Two bosons in a triple well, in one dimension

Two bosons (ħ = m = 1) move in the continuum on the whole line, in the potential v(x) = −4 exp(−(x + 3)²/0.5625) − 4 exp(−x²/0.5625) − 5 exp(−(x − 3)²/0.5625). They have the Gaussian repulsion w(r) = exp(−r²). E is the lowest level, and E′ the second level.

Bounds, including those on v, orbital energies and Onsager's cost, are rounded outwards (lower ones down, upper ones up). Tabulated gaps and the percentage recovered come from the printed numbers.

Cutting the line at ±7 with Neumann conditions can only lower E, and v ≥ −0.001 outside. With one or two particles out there, their repulsion dropped and the rest bounded as below, the energy is at least −3.228 − 0.001 = −3.229 or −2 × 0.001 = −0.002. So a lower bound for |x| < 7 holds on the whole line, up to −3.229.

Inside the cuts, orbitals 1 to 7 have energies of at least −3.228, −2.470, −2.430, −0.581, −0.303, −0.011, 0.136. Dropping w gives E ≥ −2 × 3.228 = −6.456.

Onsager: w is positive definite, so the two particles with countercharges 0.2, 0.3 and 1.1 at −3, 0 and 3 have energy ≥ 0, self-terms included. In place of their repulsion, v gains 0.2w(|x + 3|) + 0.3w(|x|) + 1.1w(|x − 3|), at a cost of ½(2 + 0.2² + 0.3² + 1.1²)w(0) + 0.39w(3) + 0.22w(6) ≤ 1.671. The new levels inside the cuts give E ≥ −2 × 2.293 − 1.671 = −6.257, recovering 27% of w's effect (about 0.740).

A preliminary trial state gives E ≤ −5.71. Bazley's inequality w ≥ P[P(w + c)⁻¹P]⁻¹P − c holds for any projection P and shift c > 0. If P keeps the orbital products with energy under the cutoff −5.71 + c, all others stay at or above −5.71, and a finite matrix gives the bound. For the orbitals (1,1) alone, ⟨w⟩ ≈ 0.767 would become 1/1.538 − 0.05 ≈ 0.600 at c = 0.05. The cutoff −5.66 keeps (1,1) and (1,2), where 1/(w + 0.05) ≈ [[1.538, −0.336], [−0.336, 19.517]]. From unrounded entries and orbital energies, H becomes [[−5.852, 0.011], [0.011, −5.695]], which gives −5.853. The best trial state's main configurations in the first eight orbitals have these uncertified weights.
orbitals | energy | in that matrix's lowest state | in the best trial state (hard-wall orbitals)
(1,1) | −2 × 3.228 = −6.456 | 0.9950 | 0.6288
(1,2) | −3.228 − 2.470 = −5.698 | 0.0050 | 0.3346
(1,3) | −3.228 − 2.430 = −5.658 | left out | 0.0350
(4,4) | −2 × 0.581 = −1.162 | left out | 0.0003
(1,7) | −3.228 + 0.136 = −3.092 | left out | 0.0003
(1,6) | −3.228 − 0.011 = −3.239 | left out | 0.0002
all others | – | under 0.0005 | 0.0008

Rayleigh–Ritz with walls at ±7 gives upper bounds, and gaps are relative to w's effect, 0.740.
c | cutoff | Neumann states | lower | upper | gap | time
0.05 | −5.66 | 2 | −5.86 | −5.70 | 22% | 30 ms
2 | −3.71 | 7 | −5.724 | −5.709 | 2.0% | 30 ms
5 | −0.71 | 33 | −5.7166 | −5.7142 | 0.32% | 40 ms
10 | 4.29 | 119 | −5.71594 | −5.71575 | 0.026% | 40 ms
30 | 24.29 | 445 | −5.7158980 | −5.7158948 | 0.00043% | 0.25 s
So −5.7158980 ≤ E ≤ −5.7158948. Even without w, the enclosures of the orbital energies would leave a gap of 1.9×10⁻⁶. Removing one particle leaves one particle in [−3.22735, −3.22734], costing 2.4885448 to 2.4885580.

The same method encloses the other states.
state | bound without w (inside the cuts) | main orbitals and weight | lower | upper | minus E
second level | −5.698 | (1,2), 63% | −5.6841876 | −5.6841843 | [0.0317072, 0.0317137]
third level | −5.658 | (1,3), 83% | −5.6465551 | −5.6465522 | [0.0693397, 0.0693458]

Other repulsions give:
w | E | E′ − E
0.1 exp(−r²) | [−6.37809, −6.37808] | [0.68185, 0.68188]
0.25 exp(−r²) | [−6.26365, −6.26364] | [0.56793, 0.56795]
0.5 exp(−r²) | [−6.07431, −6.07430] | [0.37950, 0.37952]
1.5 exp(−r²) | [−5.69392, −5.69391] | [0.03977, 0.03979]